The vertical singlet–triplet gap of pyridazine, by partitioning

Pyridazine, C₄H₄N₂, is the planar ring N–N–CH–CH–CH–CH, numbered 1 to 6 in that order. The ring atoms lie on a circle in the yz plane, with z pointing from its centre to the middle of N1–N2 and numbers increasing from +z towards +y, and outside bonds are radial. Its bonds, and their symmetric copies, are N1–N2 = 1.32, N2–C3 = 1.33, C3–C4 = 1.40, C4–C5 = 1.39 and C–H = 1.09 Å. Ĥ is the Coulomb Hamiltonian of 6 π electrons (36 more are frozen) in 6 orbitals: π₁² π₂² π₃² of Hartree–Fock (RHF) in cc-pVDZ, and the 3 virtual π combinations closest to the STO-3G space. Its rounded integrals define a finite-basis problem, not the continuum one. Energies are in mEh, with totals counted from E(RHF) = −262.667 Eh. The Fock levels are π₁ −575 (26% each on N1 and N2), π₂ −398 (33% each on C4 and C5), π₃ −383 (32% each on C3 and C6), π₄ 180 (25% each on N1 and N2), π₅ 206 (34% each on C3 and C6) and π₆ 423 (20% each on C4 and C5). Percentages are uncertified weights of orbitals on atoms and, below, of vectors in excitations i → a of the RHF determinant (only the largest are listed). The active orbitals are then relaxed to minimize the mean energy of the two states below (CASSCF), and keep their names.

Bound G = E(triplet) − E(singlet) between the lowest states of each spin in these orbitals (labels in C₂v), from growing sets of perturbatively selected configurations. Bounds are rounded outwards. Widths are taken from the printed bounds; other table entries, intermediate steps and diagnostics use unrounded values.

As an exception, the bounds on G come from the printed bounds on the two energies. The Ritz bound U is rounded up.

Each set starts from the heaviest configuration in its spin's lowest state, as found by an untimed diagonalization. The kept configurations give a Ritz bound U, with residual r. Replacing Ĥ's block among the others by anything smaller gives a lower bound, as a small Schur complement. Two choices are a flat floor q, and a scaled diagonal U + κ(D − U), with D each configuration's mean energy. The best q and κ are found from that whole block, and proved by Cholesky factorizations. For small r, the scaled bound is usually about U − e₂/κ, where e₂ = Σr²/(D − U) is the second-order correction.

The singlet (92 ¹A₁ states) starts from RHF's occupations. Its largest second-order terms are 18.0 (π₂ π₃ → π₄ π₅), 11.8 (π₂² → π₄²) and 10.3 (π₃² → π₅²). With a residual norm of 241.78 and q = 110, the flat bound is 56.34 − √(53.66² + 241.78²) ≈ −191.4.
kept | ms | U | ‖r‖ | q | flat bound | e₂ | κ | scaled bound | state that limits κ
1 | 7 | 2.7 | 242 | 110 | −191.4 | 78.4 | 0.21 | −171.0 | 37% π₃ → π₄
3 | 7 | −13.9 | 222 | 112 | −192.2 | 59.4 | 0.24 | −163.0 | 36% π₃ → π₄
7 | 7 | −45.6 | 185 | 113 | −184.7 | 33.0 | 0.28 | −142.0 | 35% π₃ → π₄
14 | 7 | −64.7 | 135 | 148 | −150.4 | 14.8 | 0.38 | −107.0 | 34% π₃ → π₄
25 | 7 | −77.1 | 74.7 | 197 | −106.5 | 3.72 | 0.49 | −86.1 | 35% π₂ → π₅
41 | 9 | −80.2 | 42.6 | 276 | −87.6 | 1.19 | 0.62 | −82.5 | 37% π₃ → π₄
With 25 kept, the scaled bound is 4.3 under the uncertified −81.754, and the flat one 25. Plain U − e₂ is no bound: with 1 kept it gives −75.7, above that −81.754.

The triplet (99 ³B₂ states) starts from π₂ → π₄. Left outside is a state that is 83% π₃ → π₅, too low for a useful κ. With a residual norm of 247.19 and q = 96, the flat bound is 140.75 − √(44.75² + 247.19²) ≈ −110.5.
kept | ms | U | ‖r‖ | q | flat bound | e₂ | κ | scaled bound | state that limits κ
1 | 5 | 185.5 | 247 | 96 | −110.5 | – | – | – | 83% π₃ → π₅
5 | 7 | 159.9 | 241 | 195 | −73.0 | 96.5 | 0.10 | −58.8 | 40% π₁ → π₄
9 | 7 | 129.5 | 207 | 202 | −51.1 | 56.8 | 0.18 | −22.3 | 36% π₁ → π₄
21 | 7 | 96.6 | 162 | 358 | −4.5 | 27.6 | 0.39 | 15.6 | 12% π₃² → π₄ π₅
26 | 7 | 78.9 | 116 | 359 | 20.3 | 12.3 | 0.41 | 39.9 | 11% π₃² → π₄ π₅
45 | 10 | 69.0 | 71.2 | 415 | 50.7 | 4.25 | 0.57 | 60.1 | 22% π₃² → π₄ π₅
With 26 kept, the scaled bound is 24 under the uncertified 63.910, and the flat one 44. Plain U − e₂ is no bound: with 9 kept it gives 72.7, above that 63.910. Ignoring the signs outside the kept 26, as Gershgorin's discs do, would cut κ from 0.41 to −0.15.

Factorizations show that no other symmetry of either spin in this space falls below its bound. Row by row, with the better lower bound, G lies in [−113.2, 356.5], [−44.9, 322.9], [23.3, 271.5], [80.3, 203.6], [117.0, 165.0] and [140.3, 151.5]. The last is [3.81, 4.13] eV, with a width of 7.7% of the uncertified |G| = 145.7 mEh. In this space the singlet is lower, as row 3 is the first to show.